Order of two Bloch levels at Γ in a body-centred cubic lattice with space group Ia3̄d

A particle in the infinite continuum has H = −∇² + V, with

V = 6 C₁ − 2 C₂
C₁ = sin 2x cos y sin z + cyclic
C₂ = cos 4x + cos 4y + cos 4z

Lengths are in units of a/2π and energies of (2πħ/a)²/2m, for a cube of side a. Reciprocal vectors G = (h, j, l) have integer entries with h + j + l even, and |G|² = h² + j² + l².

At Bloch vector k = (0, 0, 0), sector A is even under (x, y, z) → (−y + 3π/2, −x + π/2, z + π/2) and (x, y + π, −z), and odd under (x + π, −y, z). Sector B is odd under (−y + 3π/2, −x + π/2, z + π/2), (x + π, −y, z) and (−z + π/2, y + π/2, −x + 3π/2). Bound their lowest levels, E_A and E_B, and Δ = E_B − E_A. “+ cyclic” adds the two images, under x → y → z → x, of all the terms before it in its sum.

Bounds are rounded outwards (lower ones down, upper ones up), and each term in a sum's upper bound is rounded up. Percentages, and bounds on Δ for this V, come from the printed numbers.

Term by term V ≥ −(6×3 + 2×3) = −24, and subdividing the cell proves V ≥ v = −8.26.

Sector A has symmetrized waves of kinetic energy 2, 6, 6, …, of which eleven are needed.

function | kinetic energy t | mean square
f₁ = cos x cos z + sin y sin z | 2 | 1/2
f₂ = cos 2x sin y sin z − cos x cos 2y cos z | 6 | 1/4
f₃ = sin x cos y sin 2z | 6 | 1/8
f₄ = sin 2x sin 2y | 8 | 1/4
f₅ = cos 3x cos z − sin 3y sin z | 10 | 1/2
f₆ = cos x cos 3z − sin y sin 3z | 10 | 1/2
f₇ = sin 3x cos y sin 2z − sin x cos 3y sin 2z | 14 | 1/4
f₈ = cos 2x sin y sin 3z + cos x cos 2y cos 3z | 14 | 1/4
f₉ = cos 4x sin y sin z + cos x cos 4y cos z | 18 | 1/4
f₁₀ = cos 5x cos z + sin 5y sin z | 26 | 1/2
f₁₁ = cos x cos 5z + sin y sin 5z | 26 | 1/2

C₁f₁ = (1/4) f₁ + (1/4) f₂ + (1/2) f₃ + (1/2) f₄ − (1/4) f₆ + (1/4) f₇ + (1/4) f₈
C₂f₁ = (1/2) f₅ + (1/2) f₆ + f₉ + (1/2) f₁₀ + (1/2) f₁₁
Vf₁ = 1.5 f₁ + 1.5 f₂ + 3 f₃ + 3 f₄ − f₅ − 2.5 f₆ + 1.5 f₇ + 1.5 f₈ − 2 f₉ − f₁₀ − f₁₁

So f₁ has energy θ = 2 + 1.5 = 3.5, and squared couplings (after normalization) w₂ = 1.5²/2 = 1.125, w₃ = 3²/4 = 2.25, w₄ = 3²/2 = 4.5, w₅ = 1² = 1, w₆ = 2.5² = 6.25, w₇ = 1.5²/2 = 1.125, w₈ = 1.5²/2 = 1.125, w₉ = 2²/2 = 2, w₁₀ = 1² = 1 and w₁₁ = 1² = 1. W = V − v is nonnegative with mean 9.76 in f₁, so Cauchy–Schwarz gives W ≥ |Wf₁⟩⟨Wf₁|/⟨f₁, Wf₁⟩ (Aronszajn). This rank-one term lifts the lowest level of −∇² + v from −6.26 to at least E, for any E between that and the next level, −2.26, at which Σ w/(t + v − E) ≤ 9.76²/(E + 6.26) − 9.76. At E = −2.55 the left side is 3.375/0.29 + 4.5/2.29 + 7.25/4.29 + 2.25/8.29 + 2/12.29 + 2/20.29 ≤ 11.638 + 1.966 + 1.690 + 0.272 + 0.163 + 0.099 = 15.828 and the right is at least 15.915, so E_A ≥ −2.55. V averages 0 in f₆, so f₁ + u f₆ has energy (3.5 − 5 u + 10 u²)/(1 + u²), and u = 0.34 gives E_A ≤ 2.65.

Sector B starts at t = 2, 10, 12, …, of which six are needed.

function | t | mean square
g₁ = sin(x + y) + sin(x − y) + cyclic | 2 | 3
g₂ = sin 3x cos y − cos 3x sin z + cyclic | 10 | 3/2
g₃ = sin 2x sin 2y sin 2z | 12 | 1/8
g₄ = cos 3x cos 2y sin z + sin 3x cos y cos 2z + cyclic | 14 | 3/4
g₅ = cos 4x sin y cos z + cyclic | 18 | 3/8
g₆ = sin 5x cos y + cos 5x sin z + cyclic | 26 | 3/2

C₁g₁ = (1/2) g₁ + (1/2) g₂ + (3/2) g₃ − (1/2) g₄
C₂g₁ = −g₂ + 2 g₅ + g₆
Vg₁ = 3 g₁ + 5 g₂ + 9 g₃ − 3 g₄ − 4 g₅ − 2 g₆

Here θ = 2 + 3 = 5, and w₂ = 5²/2 = 12.5, w₃ = 9²/24 = 3.375, w₄ = 3²/4 = 2.25, w₅ = 4²/8 = 2 and w₆ = 2²/2 = 2. Now W has mean 11.26, and E = 0.02 lies between −6.26 and 1.74. The sum is 12.5/1.72 + 3.375/3.72 + 2.25/5.72 + 2/9.72 + 2/17.72 ≤ 7.268 + 0.908 + 0.394 + 0.206 + 0.113 = 8.889, against 11.26²/6.28 − 11.26 ≥ 8.929, so E_B ≥ 0.02. V averages 0 in g₂, so g₁ + u g₂ has energy (5 + 5 u + 5 u²)/(1 + 0.5 u²), and u = −0.73 gives E_B ≤ 3.17.

So far −2.63 ≤ Δ ≤ 5.72, which leaves the order open. Now let P project on a sector's n functions of least kinetic energy, listed above or not. Ritz's upper bound ignores the rest. Schur's lower bound keeps the couplings to them, but lowers V to −8.26 among them. Aronszajn's lowers W = V + 8.26 ≥ 0 to WP(PWP)⁻¹PW, and also bounds the second level, which Temple's inequality needs.

sector | n | Ritz (upper) | Schur | Aronszajn | Temple | (upper − best lower)/splitting | time
A | 1 | 3.50 | −3.28 | −2.55 | no bound | 516% | 4 ms
A | 3 | 2.39 | −1.96 | −1.03 | no bound | 291% | 4 ms
A | 9 | 1.73 | 1.41 | 1.43 | 0.05 | 26% | 5 ms
A | 21 | 1.565 | 1.525 | 1.528 | 1.224 | 3.2% | 6 ms
A | 49 | 1.53696 | 1.53606 | 1.53608 | 1.52091 | 0.075% | 12 ms
A | 108 | 1.5362082 | 1.5362017 | 1.5362018 | 1.5360024 | 0.00055% | 31 ms
B | 1 | 5.00 | −0.97 | 0.02 | no bound | 424% | 4 ms
B | 3 | 3.16 | 2.01 | 2.17 | 1.42 | 84% | 4 ms
B | 8 | 2.740 | 2.700 | 2.702 | 2.596 | 3.2% | 4 ms
B | 19 | 2.71051 | 2.70959 | 2.70961 | 2.70398 | 0.077% | 5 ms
B | 42 | 2.7097154 | 2.7097102 | 2.7097103 | 2.7096468 | 0.00043% | 8 ms

Hence 1.1735021 ≤ Δ ≤ 1.1735136, and A is lower. Among all the levels at this k (uncertified), E_A is shared by bands 12 to 14 and E_B is band 17.

First-order perturbation theory gives Δ = 1.5. Second order gives 3.5 − 3.375/4 − 4.5/6 − 7.25/8 − 2.25/12 − 2/16 − 2/24 ≈ 0.6042 for A, which is provably too low, by about 79% of |Δ|. For B it gives 5 − 12.5/8 − 3.375/10 − 2.25/12 − 2/16 − 2/24 ≈ 2.7042, which is provably too low, by about 0.47% of |Δ|.

With λV in place of V, the two unrounded second-order sums predict Δ ≈ 1.5 λ + 0.6 λ².

λ | predicted | certified Δ
−1 | −0.900 | [−0.500, −0.499]
0.25 | 0.413 | [0.395, 0.396]
0.5 | 0.900 | [0.766, 0.767]
1 | 2.10 | [1.17, 1.18]
2 | 5.40 | [0.728, 0.729]
4 | 15.6 | [−0.341, −0.340]

By continuity the two levels cross between λ = 2 and 4.